Three-index conditions on a few orbitals: S-nitrosomethanethiol (CH₃SNO), (6e, 6o)

The model geometry is Cs, with these bond lengths in Å: C–S 1.79; N–S 1.82; N–O 1.17; C–H1, C–H3 1.09; C–H2 1.10. Angles: N–S–C 102°, O–N–S 117°, H2–C–S 107°, H1–C–S 111°. Dihedrals: H1–C–S–N −119°, O–N–S–C 0°, N–S–C–H2 0°. H is the Coulomb Hamiltonian of 6 electrons in the 6 natural orbitals of a ¹A′ CASSCF/cc-pVDZ solution, with 17 inner orbitals (15 a′, 2 a″) kept full. This finite model is defined by its integrals in double precision, and its lower bounds say nothing about the continuum.

Orbitals (Cs labels; main atomic weights):
1 (a′): σ(C–H1, C–H3); H1/H3 1s 43%, C 2p 33%
2 (a″): σ(C–H1, C–H3); C 2p 55%, H1/H3 1s 43%
3 (a″): π(N–O); O 2p 60%, N 2p 38%
4 (a″): π*(N–O); N 2p 55%, O 2p 39%
5 (a′): σ*(C–H1, C–H3); H1/H3 1s 52%, C 2s 25%
6 (a″): σ*(C–H1, C–H3); H1/H3 1s 55%, C 2p 40%

The determinant Φ with occupations |222000⟩ lies at −566.3627 hartree. E is H's lowest singlet eigenvalue, in millihartree (mEh) from there, and −E will be called the correlation energy. On which orbitals must T1 and T2′ be imposed to mend the DQG lower bound?

Energy bounds are rounded outwards (lower ones down, upper ones up). The gaps and percentages that follow come from the printed numbers.

⟨H⟩ is linear in the one- and two-electron density matrices (the moments), so its minimum under conditions that every state obeys is a lower bound, here certified in interval arithmetic. The minimizing moments are called the optimum. With annihilators a, occupations n = a†a and their total N, ⟨B†B⟩ ≥ 0 for any linear combination B of monomials aa (D), a†a† (Q) or a†a (G). For aaa (T1) or a†aa (T2), the three-electron terms cancel in ⟨B†B + BB†⟩ ≥ 0. T2′ is ⟨B†B + CC†⟩ ≥ 0, where C is of type a†aa and B adds single annihilators to it. The moments are spin-invariant, and obey the sum rules ⟨X(N − 6)⟩ = ⟨XS_z⟩ = 0 for X = 1 or a†a.

Full CI (95 ¹A′ functions) gives a state Ψ with the leading weights |222000⟩ 0.936, |220200⟩ 0.046, |112011⟩ 0.0074, |202002⟩ 0.0043, |022020⟩ 0.0035, |202020⟩ 0.0014 and occupations 1.984, 1.980, 1.906, 0.094, 0.018, 0.018. Ψ proves E ≤ −77.7180 and is numerically exact, so a lower bound's gap to that is its own slack. DQG gives E ≥ −78.679 in 0.2 s, a gap of 0.961 mEh, or 1.2% of the correlation energy.

Restricted to k orbitals, T1 and T2′ are matrices with one row for each operator, or k(2k² − k + 1) spin-adapted rows. The DQG optimum, with (uncertified) occupations 1.982, 1.980, 1.906, 0.094, 0.018, 0.020, violates them by over 10⁻⁵ on 9 of the 15 pairs, 20 of the 20 triples and 15 of the 15 quadruples of orbitals. An eigenvalue is the least value of a condition's mean square over B with coefficients of norm 1. Each line below adds the conditions on one of the most violated sets to DQG, or on all sets of a size at once, as separate matrices.
orbitals | rows | lowest eigenvalue | E ≥ | DQG gap closed
{4,5} | 14 | −0.00042 | −78.676 | 0.3%
{3,5} | 14 | −0.00033 | −78.677 | 0.2%
{1,3,4} | 48 | −0.014 | −78.657 | 2.3%
{3,4,6} | 48 | −0.012 | −78.637 | 4.4%
{2,3,4} | 48 | −0.0066 | −78.667 | 1.2%
{1,3,4,6} | 116 | −0.022 | −78.606 | 7.6%
{1,2,3,4} | 116 | −0.015 | −78.644 | 3.6%
{2,3,4,6} | 116 | −0.014 | −78.622 | 5.9%
{1,3,4,5} | 116 | −0.014 | −78.622 | 5.9%
all pairs | 210 | – | −78.639 | 4.2%
all triples | 960 | – | −78.068 | 64%
all quadruples | 1740 | – | −77.7859 | 93%

Now grow the best of those quadruples, 1 [σ(C–H1, C–H3)], 3 [π(N–O)], 4 [π*(N–O)] and 6 [σ*(C–H1, C–H3)], by adding each time the orbital that exposes the lowest eigenvalue. The DQG optimum violates T1 on the set. Take B₁ = a₆↑a₄↓a₄↑ and B₂ = a₆↑a₃↓a₃↑ (braces are anticommutators).
rounded mean of | Ψ | DQG
{B₁†, B₁} = n₄↑n₄↓n₆↑ + (1−n₄↑)(1−n₄↓)(1−n₆↑) = 1 − n₄↑ − n₄↓ − n₆↑ + n₄↑n₄↓ + n₄↑n₆↑ + n₄↓n₆↑ | 0.945 | 0.962
{B₂†, B₂} = n₃↑n₃↓n₆↑ + (1−n₃↑)(1−n₃↓)(1−n₆↑) | 0.055 | 0.038
{B₁†, B₂} = [n₆↑ + (1−n₆↑)]a†₄↑a†₄↓a₃↓a₃↑ = a†₄↑a†₄↓a₃↓a₃↑ | −0.212 | −0.212
In the last column the cross term's size exceeds the Cauchy–Schwarz limit √(0.962×0.038) = 0.191. For B = B₁ + 4B₂, ⟨B†B + BB†⟩ = 0.962 + 16×0.038 − 8×0.212 = −0.126, against 0.129 in Ψ.
The DQG optimum violates T2′ on the set. Take B₁ = a†₃↓a₆↑a₄↑ and B₂ = a†₄↓a₆↑a₃↑.
rounded mean of | Ψ | DQG
{B₁†, B₁} = (1−n₃↓)n₄↑n₆↑ + n₃↓(1−n₄↑)(1−n₆↑) = n₃↓ − n₃↓n₄↑ − n₃↓n₆↑ + n₄↑n₆↑ | 0.945 | 0.962
{B₂†, B₂} = n₃↑(1−n₄↓)n₆↑ + (1−n₃↑)n₄↓(1−n₆↑) | 0.055 | 0.038
{B₁†, B₂} = −[n₆↑ + (1−n₆↑)]a†₄↑a†₄↓a₃↓a₃↑ = −a†₄↑a†₄↓a₃↓a₃↑ | 0.212 | 0.212
In the last column the cross term's size exceeds the Cauchy–Schwarz limit √(0.962×0.038) = 0.191. For B = B₁ − 4B₂, ⟨B†B + BB†⟩ = 0.962 + 16×0.038 − 8×0.212 = −0.126, against 0.129 in Ψ. With 116 rows on {1,3,4,6} (0.3 s), E ≥ −78.606: 7.6% of the DQG gap is closed.

Adding orbital 2 or 5 would expose an eigenvalue of −0.0038 or −0.0019, so 2 [σ(C–H1, C–H3)] is next. The previous optimum violates T1 on the enlarged set. For B = a₆↑a₄↑a₂↑, {B†, B} = n₂↑n₄↑n₆↑ + (1−n₂↑)(1−n₄↑)(1−n₆↑) = 1 − n₂↑ − n₄↑ − n₆↑ + n₂↑n₄↑ + n₂↑n₆↑ + n₄↑n₆↑ has the mean 0.0027 in Ψ, but −0.0004 in that optimum.
The previous optimum violates T2′ on the enlarged set. Take B₁ = a†₂↓a₆↑a₁↑ and B₂ = a†₁↓a₆↑a₂↑.
rounded mean of | Ψ | optimum
{B₁†, B₁} = n₁↑(1−n₂↓)n₆↑ + (1−n₁↑)n₂↓(1−n₆↑) = n₂↓ − n₁↑n₂↓ + n₁↑n₆↑ − n₂↓n₆↑ | 0.0082 | 0.0092
{B₂†, B₂} = (1−n₁↓)n₂↑n₆↑ + n₁↓(1−n₂↑)(1−n₆↑) | 0.0021 | 0.0017
{B₁†, B₂} = −[n₆↑ + (1−n₆↑)]a†₁↑a†₁↓a₂↓a₂↑ = −a†₁↑a†₁↓a₂↓a₂↑ | −0.0040 | −0.0046
In the last column the cross term's size exceeds the Cauchy–Schwarz limit √(0.0092×0.0017) = 0.0040. For B = B₁ + 2B₂, ⟨B†B + BB†⟩ = 0.0092 + 4×0.0017 − 4×0.0046 = −0.0024, against 0.0006 in Ψ. With 230 rows on {1,2,3,4,6} (0.5 s), E ≥ −78.182: 52% of the DQG gap is closed.

Orbital 5 [σ*(C–H1, C–H3)] comes last. The previous optimum violates T1 on the enlarged set. Take B₁ = a₆↓a₆↑a₁↑ and B₂ = a₅↓a₅↑a₁↑.
rounded mean of | Ψ | optimum
{B₁†, B₁} = n₁↑n₆↑n₆↓ + (1−n₁↑)(1−n₆↑)(1−n₆↓) = 1 − n₁↑ − n₆↑ − n₆↓ + n₁↑n₆↑ + n₁↑n₆↓ + n₆↑n₆↓ | 0.0082 | 0.0085
{B₂†, B₂} = n₁↑n₅↑n₅↓ + (1−n₁↑)(1−n₅↑)(1−n₅↓) | 0.0021 | 0.0015
{B₁†, B₂} = [n₁↑ + (1−n₁↑)]a†₆↑a†₆↓a₅↓a₅↑ = a†₆↑a†₆↓a₅↓a₅↑ | 0.0041 | 0.0045
In the last column the cross term's size exceeds the Cauchy–Schwarz limit √(0.0085×0.0015) = 0.0036. For B = B₁ − 2B₂, ⟨B†B + BB†⟩ = 0.0085 + 4×0.0015 − 4×0.0045 = −0.0035, against 0.0002 in Ψ.
The previous optimum violates T2′ on the enlarged set. Take B₁ = a†₅↓a₆↑a₁↑ and B₂ = a†₆↓a₅↑a₁↑.
rounded mean of | Ψ | optimum
{B₁†, B₁} = n₁↑(1−n₅↓)n₆↑ + (1−n₁↑)n₅↓(1−n₆↑) = n₅↓ − n₁↑n₅↓ + n₁↑n₆↑ − n₅↓n₆↑ | 0.0082 | 0.0086
{B₂†, B₂} = n₁↑n₅↑(1−n₆↓) + (1−n₁↑)(1−n₅↑)n₆↓ | 0.0021 | 0.0016
{B₁†, B₂} = −[n₁↑ + (1−n₁↑)]a†₆↑a†₆↓a₅↓a₅↑ = −a†₆↑a†₆↓a₅↓a₅↑ | −0.0041 | −0.0045
In the last column the cross term's size exceeds the Cauchy–Schwarz limit √(0.0086×0.0016) = 0.0037. For B = B₁ + 2B₂, ⟨B†B + BB†⟩ = 0.0086 + 4×0.0016 − 4×0.0045 = −0.0030, against 0.0002 in Ψ. With 402 rows on {1,2,3,4,5,6} (1.1 s), E ≥ −77.7222: 99.6% of the DQG gap is closed, and 0.0042 mEh (0.0054% of the correlation energy) is left.

Leaving one orbital out loses part of the full gain, from DQG to T1 and T2′ on all orbitals:
orbital | occupation in Ψ | E ≥ | share of the full gain lost
1 [σ(C–H1, C–H3)] | 1.984 | −78.139 | 44%
2 [σ(C–H1, C–H3)] | 1.980 | −78.113 | 41%
3 [π(N–O)] | 1.906 | −77.7649 | 4.5%
4 [π*(N–O)] | 0.094 | −77.8227 | 11%
5 [σ*(C–H1, C–H3)] | 0.018 | −78.182 | 48%
6 [σ*(C–H1, C–H3)] | 0.018 | −78.168 | 47%

So 5 of the 6 orbitals, with 57% of the rows, bring 52% of what all 6 gain.